Casimir bounds for a Heisenberg magnet on a graph of ten sites and twelve bonds

Site i has spin sᵢ and spin vector Sᵢ (ħ = 1). Enclose the lowest eigenvalue E₀ of
  (a) H = 2S₁·S₂ + S₁·S₃ + S₂·S₄ + S₃·S₄ + S₃·S₅ + S₃·S₆ + 3S₄·S₇ + 2S₅·S₈ + 3S₆·S₇ + S₆·S₈ + 3S₇·S₉ + 2S₉·S₁₀, with all spins 1
  (b) H = 5S₁·S₂ + 3S₁·S₃ + 5S₂·S₄ + 3S₃·S₄ + 3S₃·S₅ + 3S₃·S₆ + 3S₄·S₇ + 5S₅·S₈ + 3S₆·S₇ + 5S₆·S₈ + S₇·S₉ + S₉·S₁₀, with spin 1 on sites 1, 5, 7 and 9; 3/2 on sites 2, 4, 6, 8 and 10; 2 on site 3
  (c) H = 5S₁·S₂ + 2S₁·S₃ + S₂·S₄ + 5S₃·S₄ + 5S₃·S₅ + 2S₃·S₆ + 2S₄·S₇ + 2S₅·S₈ + S₆·S₇ + S₆·S₈ + 2S₇·S₉ + S₉·S₁₀, with all spins 1/2

Bounds are rounded outwards (lower ones down, upper ones up). Percentages come from the rounded numbers as printed.

(a) Giving each term its own lowest eigenvalue, E₀ ≥ −42. Larger blocks can do better, and the addition of angular momenta solves some of them.

If the spins of two groups of sites add up to p ≥ q, the scalar product of their spin vectors is at least −q(p + 1). Allowing stars (a site with some of its neighbours), write H as the sum of the left sides in
  S₁·S₂ ≥ −1·2 = −2
  S₅·S₈ ≥ −2
  2S₉·S₁₀ ≥ −2·1·2 = −4
  S₂·(S₁ + S₄) ≥ −1·3 = −3
  S₃·(S₁ + S₄ + S₅ + S₆) ≥ −1·5 = −5
  3S₇·(S₄ + S₆ + S₉) ≥ −3·1·4 = −12
  S₈·(S₅ + S₆) ≥ −3
The shared terms add up: 1 + 1 = 2 for S₁·S₂, S₅·S₈. So E₀ ≥ −31. Allowing bipartite blocks (two groups with every bond between them) gains nothing.

For an upper bound, take the state with
  S₃ + S₇ + S₁₀ (spin 3) and S₄ + S₆ + S₉ (spin 3) coupled to spin 0, with scalar product −12
  the singlets S₁·S₂ = S₅·S₈ = −2
In a group of sites at its largest spin p, Sᵢ acts as sᵢ/p times the group's spin, and an inner bond gives sᵢsⱼ. A bond between separate factors of the state gives ⟨Sᵢᶻ⟩⟨Sⱼᶻ⟩. This gives ⟨H⟩ = 2·(−2) − 4/3 − 4/3 + 3·(−4/3) + 2·(−2) + 3·(−4/3) + 3·(−4/3) + 2·(−4/3) = −76/3 ≤ −25.3333.

Hence −31 ≤ E₀ ≤ −25.3333, a gap of 22% of the trial energy's depth below the spectrum's mean (at 0).

(b) Term by term, E₀ ≥ −127.

Allowing stars, write H as the sum of the left sides in
  3S₁·(S₂ + S₃) ≥ −3·1·(9/2) = −27/2
  2S₂·(S₁ + S₄) ≥ −2·(3/2)·(7/2) = −21/2
  3S₄·(S₂ + S₃ + S₇) ≥ −3·(3/2)·(11/2) = −99/4
  3S₅·(S₃ + S₈) ≥ −27/2
  3S₆·(S₃ + S₇ + S₈) ≥ −99/4
  2S₈·(S₅ + S₆) ≥ −21/2
  S₉·(S₇ + S₁₀) ≥ −1·(7/2) = −7/2
Here 3 + 2 = 5 for S₁·S₂, S₅·S₈, S₆·S₈; 2 + 3 = 5 for S₂·S₄. So E₀ ≥ −101. Allowing bipartite blocks gains nothing.

For an upper bound, take the state with
  S₁ + S₄ (spin 5/2) and S₂ + S₃ + S₇ (spin 9/2) coupled to spin 2 up, with scalar product −55/4 and ⟨S₁ᶻ⟩ = −2/3, ⟨S₂ᶻ⟩ = 11/9, ⟨S₃ᶻ⟩ = 44/27, ⟨S₄ᶻ⟩ = −1, ⟨S₇ᶻ⟩ = 22/27
  S₅ + S₆ (spin 5/2) and S₈ coupled to spin 1 down, with scalar product −21/4 and ⟨S₅ᶻ⟩ = −7/10, ⟨S₆ᶻ⟩ = −21/20, ⟨S₈ᶻ⟩ = 3/4
  S₉ and S₁₀ coupled to spin 1/2 up, with scalar product −5/2 and ⟨S₉ᶻ⟩ = −1/3, ⟨S₁₀ᶻ⟩ = 5/6
The moments follow from a rule: if spins p and q are coupled to total spin S with Sᶻ = S, the first has the mean z component [S(S+1) + p(p+1) − q(q+1)]/(2S + 2). This gives ⟨H⟩ = 5·(−11/6) + 3·(−22/9) + 5·(−11/4) + 3·(−11/3) + 3·(44/27)·(−7/10) + 3·(44/27)·(−21/20) + 3·(−11/6) + 5·(−21/10) + 3·(−21/20)·(22/27) + 5·(−63/20) + (22/27)·(−1/3) − 5/2 ≤ −86.8938.

Hence −101 ≤ E₀ ≤ −86.8938, a gap of 16% of the trial energy's depth below the spectrum's mean (at 0).

(c) Term by term, E₀ ≥ −87/4.

Allowing stars, write H as the sum of the left sides in
  5S₁·S₂ ≥ −5·(1/2)·(3/2) = −15/4
  2S₃·(S₄ + S₅) ≥ −2·(1/2)·2 = −2
  2S₃·(S₁ + S₄ + S₅ + S₆) ≥ −2·(1/2)·3 = −3
  S₄·(S₂ + S₃ + S₇) ≥ −(1/2)·(5/2) = −5/4
  S₅·(S₃ + S₈) ≥ −(1/2)·2 = −1
  S₇·(S₄ + S₆ + S₉) ≥ −5/4
  S₈·(S₅ + S₆) ≥ −1
  S₉·(S₇ + S₁₀) ≥ −1
Here 2 + 2 + 1 = 5 for S₃·S₄, S₃·S₅; 1 + 1 = 2 for S₄·S₇, S₅·S₈, S₇·S₉. So E₀ ≥ −57/4 = −14.25. Allowing bipartite blocks gains nothing.

For an upper bound, take 2a + 2b + c, where a = (1,2)(3,4)(5,8)(6,7)(9,10), b = (1,2)(3,5)(4,7)(6,8)(9,10), c = (1,2)(3,6)(4,8)(5,7)(9,10) are products of singlets (↑↓ − ↓↑)/√2. Between two of them, Sᵢ·Sⱼ is −3/4 or 3/4 times the overlap if their bonds link i to j in an odd or even number of steps, and otherwise 0. So
  ⟨a|H|a⟩ = (3/4)(−5 − 5 − 2 − 1 − 1) = −21/2
  ⟨a|b⟩ = 1/4, ⟨a|H|b⟩ = (3/16)(−5 − 5 − 5 − 2 − 2 − 2 − 1 − 1 − 1) = −9/2
  ⟨a|c⟩ = 1/4, ⟨a|H|c⟩ = (3/16)(−5 − 5 − 5 − 2 − 2 − 2 − 1 − 1 − 1) = −9/2
  ⟨b|H|b⟩ = (3/4)(−5 − 5 − 2 − 1 − 1) = −21/2
  ⟨b|c⟩ = 1/4, ⟨b|H|c⟩ = (3/16)(−5 − 5 − 5 − 2 − 2 − 2 − 1 − 1 − 1) = −9/2
  ⟨c|H|c⟩ = (3/4)(−5 − 2 − 1) = −6
and ⟨H⟩ = [4·(−21/2) + 8·(−9/2) + 4·(−9/2) + 4·(−21/2) + 4·(−9/2) − 6]/[4 + 8·(1/4) + 4·(1/4) + 4 + 4·(1/4) + 1] = −162/13 ≤ −12.4615.

Hence −14.25 ≤ E₀ ≤ −12.4615, a gap of 14% of the trial energy's depth below the spectrum's mean (at 0). Numerically (uncertified) E₀ ≈ −13.0066, so the lower bound has 70% of the slack.